Bose–Hubbard model on the Shastry–Sutherland lattice at filling 2

Each site of the infinite Shastry–Sutherland lattice (a square lattice with orthogonal diagonals in every second square) holds any number of bosons, n = b†b. A site has 4 square bonds and 1 diagonal bond.
H = −Σ_square K_ij − Σ_diagonal K_ij + Σ u_i, with K_ij = b_i†b_j + h.c. and u = 50n(n − 1).
Bound e, the lowest energy per site at mean density ⟨n⟩ = 2.

Bounds and percentage ranges are rounded outwards (lower ends down, upper ends up). Gaps and other percentages come from the printed numbers.

Anderson's bound writes H as a sum of overlapping cluster Hamiltonians h, each at least its lowest level. A chemical potential handles the density: replacing u by v = u − 110n shifts e by −220. Each h conserves N = Σ n, so small N can be diagonalized (levels at or near the minimum are rounded down, to certified floors). For the tail of large N, h is bounded by a sum of one-site floors, since ±K_ij ≤ n_i + n_j.
A square bond has h = −K₁₂ + 0.2(v₁ + v₂). On |2, 2⟩, |3, 1⟩, |4, 0⟩ (symmetrized) it is [−48, −2√3, 0; −2√3, −28, −2; 0, −2, 32]. For N = 0…4 the lowest levels are 0, −23, −44.198, −48.071, −48.5844. For whole n the floor is 10n² − 33n ≥ 20n − 69 on each end, so h ≥ 20N − 138, which is at least −38 from N = 5 on.
A diagonal bond has the same h as a square bond.
So e ≥ 220 + 2 × (−48.5844) + 1/2 × (−48.5844) ≥ 98.539.

Trial states bound e from above. The best Gutzwiller product of one-site states that was found has n = 2. On-site energy 100 and hopping 0 give e ≤ 100.000. Products of clusters of 2 sites, holding all the diagonal bonds, give 99.941. Those of 3 sites, holding 1/3 of the square bonds and 2/3 of the diagonal bonds, give 99.875. Those of 4 sites, holding 1/2 of the square bonds and 1/2 of the diagonal bonds, give 99.841. A pair gas starts from n = 2 everywhere, with energy 100. Exciting a bond to (|3, 1⟩ + |1, 3⟩)/√2 costs Δ = 100, with matrix element τ = 2√3 on square and diagonal bonds. Let ψ be the square root of a distribution that excites disjoint bonds with weight y² each, y = 0.034. As ψ ≥ 0 and no off-diagonal element of H is positive, other hops can be dropped, and a bond that is excited with probability w adds at most w(Δ − 2τ/y). The monomer–dimer recursion gives w ≥ 0.001144. With 2 and 1/2 bonds per site that adds at most −0.296, so e ≤ 99.704.

In the table, a cluster's bonds first have equal weights within a class, each with its share of its ends. Then each u, n and bond gets its own weight. The chemical potential is optimized for every entry. Sectors up to the listed N (lower for a row's smaller clusters) are certified one by one, on symmetric states, which hold the lowest level by Perron–Frobenius. A star is all the bonds at one site. A star's rim is the bonds among its tips. Gaps from the reweighted bounds to 99.704 are relative to T = 0.583, the size of the retained hopping energy in the pair gas.
clusters | sites | N ≤ | states in the largest sector | e ≥ (equal) | e ≥ (reweighted) | gap | seconds
bonds | 2, 2 | 24 | 13 | 98.539 | 98.539 | 200% | 0.1
triangles | 3 | 9 | 30 | 99.131 | 99.161 | 93% | 0.07
4-rings + diagonal bonds | 4, 2 | 12 | 72 | 99.097 | 99.112 | 102% | 0.09
two triangles on one bond | 4 | 12 | 140 | 99.347 | 99.380 | 56% | 0.2
stars | 6 | 17 | 2123 | 99.485 | 99.626 | 13% | 0.8
stars with their rims | 6 | 17 | 8316 | 99.450 | 99.626 | 13% | 5

Once averaged over the lattice's symmetries, a state has the same ⟨n⟩, ⟨u⟩ and ⟨K⟩ throughout each class, and reweighting exploits that. The optimum of the equally weighted stars has these uncertified averages:
part | averages | its best share of the class's u or K
α: 1 site of degree 5 | ⟨n⟩ = 2.00, ⟨u⟩ = 100.89 | 0.87
β: 4 sites of degree 1 | ⟨n⟩ = 2.00, ⟨u⟩ = 100.21 | 0.10
γ: 1 site of degree 1 | ⟨n⟩ = 2.00, ⟨u⟩ = 100.21 | 0.03
4 square bonds α–β | ⟨K⟩ = 0.42 | 1.00
1 diagonal bond α–γ | ⟨K⟩ = 0.42 | 1.00
After reweighting, ⟨u⟩ = 100.46 on sites, ⟨K⟩ = 0.33 on square bonds and ⟨K⟩ = 0.33 on diagonal bonds. Leaving the weights of n or of u unoptimized gives 99.518 or 99.485. With all weights free, also making equivalent sites agree on every P(n) up to n = 5 adds nothing visible. At the reweighted optimum (99.626) the 6-site cluster has N = 12. Thus 99.626 ≤ e ≤ 99.704, and the Gutzwiller bound is too high by 50% to 65% of T.

With the hopping scaled by s, using reweighted stars (the Gutzwiller bound stays at 100):
s | e ≥
1/4 | 99.980
1/2 | 99.916
3/4 | 99.801
5/4 | 99.379
3/2 | 99.048
2 | 98.084
As e is concave in s, the true hopping energy at s = 1 is at least (99.379 − 99.704)/0.25 = −1.3 and at most (99.704 − 99.916)/0.5 = −0.424.